An electron in a layer with a magnetic field: local-energy bounds

In effective atomic units, H = −½ d²/dz² + 0.03125(z − 2)² acts in the 1D continuum region 0 < z < 4, with ψ = 0 on both walls. A magnetic field B = 0.25 lies in the plane of the walls, and the momentum along them centres its parabola at z = 2. Bound E, the lowest level, from both sides.

Bounds, including intermediate ones, are rounded outwards (lower ones down, upper ones up). Gaps and shortfalls come from the printed numbers.

Since 0.125 − 0.125z + 0.03125z² ≥ 0, and the lowest level without it is at least 0.3084, E ≥ 0.3084.

Put z = 4x and write ψ = f(x). On 0 < x < 1,
  Hf = [−f″ + (4 − 16x + 16x²)f]/32.
The boundary conditions are f(0) = 0 and f(1) = 0. If f > 0 inside, E lies between the extremes of the local energy e = Hf/f (Barta). For e to stay finite, f needs f″(0) = 0 and f″(1) = 0.

Degree 4 allows:
  f = x(1 − x)(1 + x − x²) = x − 2x³ + x⁴,
  f′ = 1 − 6x² + 4x³,
  f″ = −12x + 12x²,
  32·Hf = 16x − 28x² + 8x³ + 36x⁴ − 48x⁵ + 16x⁶,
  e = (4 − 3x − x² + 8x³ − 4x⁴)/(8 + 8x − 8x²).
Expand both polynomials in x^j(1 − x)^(4 − j):
j | numerator | denominator | ratio
0 | 4 | 8 | 0.500
1 | 13 | 40 | 0.325
2 | 14 | 64 | 0.219
3 | 13 | 40 | 0.325
4 | 4 | 8 | 0.500
The denominators are positive, so f has no other zero and e is a weighted mean of the ratios. Rows 2 and 0, rounded outwards, prove 0.218 ≤ E ≤ 0.500. Subdivision sharpens that to 0.299 ≤ E ≤ 0.501, with e least near x = 0.50.

Degree 8 does better:
  f = x(1 − x)(2 + 2x − 3x³ − x⁴ + 3x⁵ − x⁶) = 2x − 2x³ − 3x⁴ + 2x⁵ + 4x⁶ − 4x⁷ + x⁸,
  f′ = 2 − 6x² − 12x³ + 10x⁴ + 24x⁵ − 28x⁶ + 8x⁷,
  f″ = −12x − 36x² + 40x³ + 120x⁴ − 168x⁵ + 56x⁶,
  32·Hf = 20x + 4x² − 16x³ − 100x⁴ + 192x⁵ − 120x⁶ − 48x⁷ + 132x⁸ − 80x⁹ + 16x¹⁰,
  e = (5 + 6x + 2x² − 23x³ + 25x⁴ − 5x⁵ − 17x⁶ + 16x⁷ − 4x⁸)/(16 + 16x − 24x³ − 8x⁴ + 24x⁵ − 8x⁶).
Expand both polynomials in x^j(1 − x)^(8 − j):
j | numerator | denominator | ratio
0 | 5 | 16 | 0.3125
1 | 46 | 144 | 0.3194
2 | 184 | 560 | 0.3286
3 | 395 | 1208 | 0.3270
4 | 500 | 1552 | 0.3222
5 | 395 | 1208 | 0.3270
6 | 184 | 560 | 0.3286
7 | 46 | 144 | 0.3194
8 | 5 | 16 | 0.3125
Rows 0 and 2 prove 0.3125 ≤ E ≤ 0.3286.

The next level is Δ ≈ 0.944 higher. Polynomials fitted to flatten e about a numerical solution's energy, checked exactly, give:
degree | lower | upper | gap/Δ | seconds
6 | 0.318 | 0.332 | 0.015 | 0.008
8 | 0.32432 | 0.32494 | 6.6e-4 | 0.02
10 | 0.324605 | 0.324625 | 2.1e-5 | 0.02
12 | 0.32461468 | 0.32461524 | 5.9e-7 | 0.02

At E ≈ 0.3246 the eigenfunction's series begins x − 1.06x³ − 1.33x⁴ + 1.14x⁵, and f/2 begins x − x³ − 1.5x⁴ + x⁵. The printed f of degree 8 has ⟨z⟩ ≈ 2.000, against 2.000 for the eigenfunction (both uncertified). Its bounds are 0.017 Δ apart, while its mean energy is only 8.0e-7 Δ above E (from unrounded values). The comparison bound falls short of the best upper bound by 0.017 Δ (potential's minimum).

The lowest level of H + gz is concave in g, with slope ⟨z⟩. Local-energy bounds put it above 0.34456 at g = 0.01, above 0.30456 at g = −0.01 and below 0.32462 at g = 0. The two chords give 1.994 ≤ ⟨z⟩ ≤ 2.006.